Temple and Schur bounds for Mn₆ as a face-sharing double cubane

Sites 1, 2 are Mn⁴⁺ (s = 3/2); sites 3, 4, 5, 6 are Mn³⁺ (s = 2). H = Σ J Sᵢ·Sⱼ over 11 bonds (model values, cm⁻¹):
J = 40 on 1–2, 1–3, 1–4, 2–5, 2–6
J = 30 on 1–5, 1–6, 2–3, 2–4
J = 10 on 3–4, 5–6
Bound E(S), the lowest energy of total spin S, and find the ground state's spin.

Bounds are rounded outwards (lower ones down, upper ones up), and the squared elements w and the terms of Schur's sum are rounded up. Errors and differences come from the printed numbers.

With S(…) summing spins, H is H₀ = 10 S₃·S₄ + 10 S₅·S₆ + 30 S₁·S(3,4,5,6) + 40 S(1,3,4,5,6)·S₂ plus V = 10 S₁·S₃ + 10 S₁·S₄ − 10 S₂·S₃ − 10 S₂·S₄. If S(3,4), S(5,6), S(3,4,5,6) and S(1,3,4,5,6) have spins a, b, c and d, H₀ has Kambe's levels ε = 5 a(a+1) + 5 b(b+1) − 15 c(c+1) − 5 d(d+1) + 20 S(S+1) − 251.25. Piece by piece,
  10 S₁·S(3,4) ≥ −10×(3/2)×(4 + 1) = −75
  −10 S₂·S₃ ≥ −10×(3/2)×2 = −30
  −10 S₂·S₄ ≥ −10×(3/2)×2 = −30
So V ≥ −75 − 30 − 30 = −135.

By Weyl, a sector's nth level is at least its nth ε − 135; ρ is this bound for n = 2. Its first Kambe state has ⟨H⟩ = η ≥ E, where each bond of V adds J × projection factors × the dot product of the groups it joins. V's squared elements w to other states follow from 6j symbols, and only nonzero ones are listed. Temple gives E ≥ η − Σw/(ρ − η) if η < ρ. The Schur complement gives E ≥ L if L < ρ and Σ w/(ε − 135 − L) ≤ η − L.

S = 5, 160 multiplets: (a, b, c, d) = (4, 4, 8, 13/2) at ε = −775, (3, 4, 7, 13/2) at −575, (4, 3, 7, 13/2) at −575, (4, 4, 7, 13/2) at −535, …
  η = −775 + 10×(1/4)×(−27/2) + 10×(1/4)×(−27/2) − 10×(3/10)×(−45/4) − 10×(3/10)×(−45/4) = −775, and ρ = −710.
  To (4, 4, 7, 13/2) at −535: w = (13×10 + 13×10 + 3×10 + 3×10)²×17/4160 < 418.5
  To (4, 4, 7, 11/2) at −470: w = (−10 − 10)²×17/26 < 261.6
  Temple: E ≥ −775 − 680.1/65 ≥ −785.47.
  Schur: L = −780.29 works, as 418.5/110.29 + 261.6/175.29 ≤ 3.795 + 1.493 = 5.288 ≤ 5.29.

S = 4, 200 multiplets: (a, b, c, d) = (3, 4, 7, 11/2) at ε = −710, (4, 3, 7, 11/2) at −710, (4, 4, 7, 11/2) at −670, (3, 3, 6, 11/2) at −540, …
  η = −710 + 10×(3/14)×(−12) + 10×(3/14)×(−12) − 10×(24/91)×(−39/4) − 10×(24/91)×(−39/4) = −710. The lowest ε is degenerate, so Weyl's E ≥ −845 stands.

S = 3, 216 multiplets: (a, b, c, d) = (3, 3, 6, 9/2) at ε = −645, (2, 4, 6, 9/2) at −635, (4, 2, 6, 9/2) at −635, (3, 4, 6, 9/2) at −605, …
  η = −645 + 10×(1/4)×(−21/2) + 10×(1/4)×(−21/2) − 10×(7/22)×(−33/4) − 10×(7/22)×(−33/4) = −645, and ρ = −770.
  To (3, 3, 5, 9/2) at −465: w = (3×10 + 3×10 + 10 + 10)²×39/704 < 354.6
  To (3, 3, 5, 7/2) at −420: w = (−10 − 10)²×39/88 < 177.3
  Temple fails, as η ≥ ρ.
  Schur: L = −770.01 works, as 354.6/170.01 + 177.3/215.01 ≤ 2.086 + 0.825 = 2.911 ≤ 125.01. Only L < ρ stops L from rising, although V doesn't couple the first state to the second.

S = 6, 112 multiplets: (a, b, c, d) = (4, 4, 8, 15/2) at ε = −610, (4, 4, 8, 13/2) at −535, (3, 4, 7, 15/2) at −410, (4, 3, 7, 15/2) at −410, …
  η = −610 + 10×(1/4)×(−6) + 10×(1/4)×(−6) − 10×(22/85)×(−51/4) − 10×(22/85)×(−51/4) = −574, and ρ = −670.
  To (4, 4, 8, 13/2) at −535: w = (−10 − 10)²×27/200 = 54
  To (4, 4, 7, 15/2) at −370: w = (5×10 + 5×10 + 10 + 10)²×21/500 = 604.8
  To (4, 4, 7, 13/2) at −295: w = (−10 − 10)²×663/1000 = 265.2
  Temple fails, as η ≥ ρ.
  Schur: L = −670.59 works, as 54/0.59 + 604.8/165.59 + 265.2/240.59 ≤ 91.526 + 3.653 + 1.103 = 96.282 ≤ 96.59.

Diagonalization certifies −777.5821 ≤ E(5) ≤ −777.5820. Errors from that upper end, relative to η − E ≈ −775 + 777.582 = 2.582, with Schur and Ritz keeping the lowest Kambe states exactly:
  Weyl: ≥ −910 (5129%)
  Temple: ≥ −785.47 (305%)
  1 to 3 states: ≥ −780.29 (105%), ≤ −775 (100%)
  6 states: ≥ −778.18 (23%), ≤ −776.53 (41%)
  10 states: ≥ −777.598 (0.62%), ≤ −777.541 (1.6%)
  16 states: ≥ −777.5898 (0.30%), ≤ −777.555 (1.0%)

For other spins Weyl gives E(2) ≥ −705 from (2, 3, 5, 7/2), E(1) ≥ −630 from (2, 2, 4, 5/2), E(7) ≥ −550 from (4, 4, 8, 17/2), and no less for the rest. That leaves S = 4 and 5 open. With every sector diagonalized, E(5) ≤ −777.582 and any other spin has E ≥ −712.6, so 5 is lowest, by at least 64.982 cm⁻¹.